The best order of 7 unequal line charges in a quartic well

7 classical particles move on the x axis: 5 of kind A (charge q = 2, trap energy 0.5x⁴) and 2 of kind B (charge q = 9, trap energy 2.25x⁴). A pair at distance r adds −qq′ ln r. Find the order in the ground state, and enclose its energy E₀.

Bounds, including the cost of other orders, are rounded outwards (lower ones down, upper ones up), and the closest rival's energy down and its slack up. Percentages come from the printed bounds.

In a fixed order each pair energy is convex in x′ − x, so it lies above its tangent at trial positions, a constant force qq′/r. The particles then decouple. With G the net force on one from the others, minimizing qx⁴/4 − Gx gives E ≥ E_trial − Σ [qx⁴/4 − Gx + ¾(G⁴/q)^(1/3)] for that whole order. Take BAAAAAB at −2.01, −1.07, −0.55, 0, 0.55, 1.07, 2.01. For each later particle, a row gives the distance, the pair energy and the force on that particle.
B₁ | 0.94, 1.113757, 19.149 | 1.46, −6.811856, 12.329 | 2.01, −12.566425, 8.955 | 2.56, −16.920131, 7.031 | 3.08, −20.248733, 5.844 | 4.02, −112.693834, 20.149
A₂ | 0.52, 2.615706, 7.692 | 1.07, −0.270635, 3.738 | 1.62, −1.929705, 2.469 | 2.14, −3.043223, 1.869 | 3.08, −20.248733, 5.844
A₃ | 0.55, 2.391348, 7.273 | 1.1, −0.381241, 3.636 | 1.62, −1.929705, 2.469 | 2.56, −16.920131, 7.031
A₄ | 0.55, 2.391348, 7.273 | 1.07, −0.270635, 3.738 | 2.01, −12.566425, 8.955
A₅ | 0.52, 2.615706, 7.692 | 1.46, −6.811856, 12.329
A₆ | 0.94, 1.113757, 19.149
particle | G | qx³ | slack
B₁ | −73.457 | −73.085 | 0.00063
A₂ | −2.463 | −2.45 | 1.2×10⁻⁵
A₃ | −0.388 | −0.333 | 0.00081
A₄ | 0 | 0 | 0
A₅ | 0.388 | 0.333 | 0.00081
A₆ | 2.463 | 2.45 | 1.2×10⁻⁵
B₇ | 73.457 | 73.085 | 0.00063
The rows' pair energies sum to −168.127222 − 22.87659 − 16.839729 − 10.445712 − 4.19615 + 1.113757, and the trap adds 74.853138. The minimum for BAAAAAB is therefore in [−146.5215, −146.5185].

trial for BAAAAAB | lower | upper | gap/(Σ_pairs qq′)
equal spacing 0.7 from −2.1, matched to the equilibrium | −196 | −141 | 18%
equilibrium rounded to 0.1 | −150.9 | −146.3 | 1.5%
equilibrium rounded to 0.01 | −146.5215 | −146.5185 | 0.0010%
equilibrium rounded to 0.001 | −146.519629 | −146.519599 | 1.0×10⁻⁵%
Here Σ_pairs qq′ = 301.

The closest rival, ABAAAAB, taken at −2.51, −1.68, −0.62, −0.04, 0.52, 1.05, 2.01, has the unbalanced forces −0.222, −0.322, −0.07, −0.101, 0.245, 0.264, −0.697, so it can't go below its energy less its slack, −144.895 − 0.050 = −144.945. Certifying all 12 orders (up to reflection) at their equilibria, in interval arithmetic, took 0.01 s.
rank | order | spacings | E, at least
1 | BAAAAAB | 0.94, 0.52, 0.55, 0.55, 0.52, 0.94 | −146.519619
2 | ABAAAAB | 0.83, 1.06, 0.58, 0.57, 0.53, 0.95 | −144.90
3 | ABAAABA | 0.83, 1.08, 0.60, 0.60, 1.08, 0.83 | −143.21
4 | AABAAAB | 0.39, 0.84, 1.20, 0.60, 0.55, 0.97 | −141.85
5 | AABAABA | 0.39, 0.84, 1.23, 0.64, 1.11, 0.84 | −140.04
6 | AAABAAB | 0.37, 0.38, 0.91, 1.31, 0.58, 0.99 | −137.98
7 | AABABAA | 0.39, 0.85, 1.29, 1.29, 0.85, 0.39 | −136.67
8 | AAABABA | 0.37, 0.38, 0.92, 1.37, 1.16, 0.85 | −135.97
9 | AAAABAB | 0.37, 0.36, 0.41, 1.05, 1.32, 1.03 | −134.45
10 | AAAAABB | 0.37, 0.36, 0.39, 0.46, 1.23, 1.71 | −133.42
11 | AAABBAA | 0.37, 0.38, 0.93, 2.13, 0.86, 0.39 | −132.17
12 | AAAABBA | 0.37, 0.37, 0.41, 1.06, 1.98, 0.85 | −132.08
The first equilibrium's energy is at most −146.519618. So −146.519619 ≤ E₀ ≤ −146.519618, and the ground state is BAAAAAB. Any inequivalent order costs at least 1.6 more, about 0.53% of Σ_pairs qq′.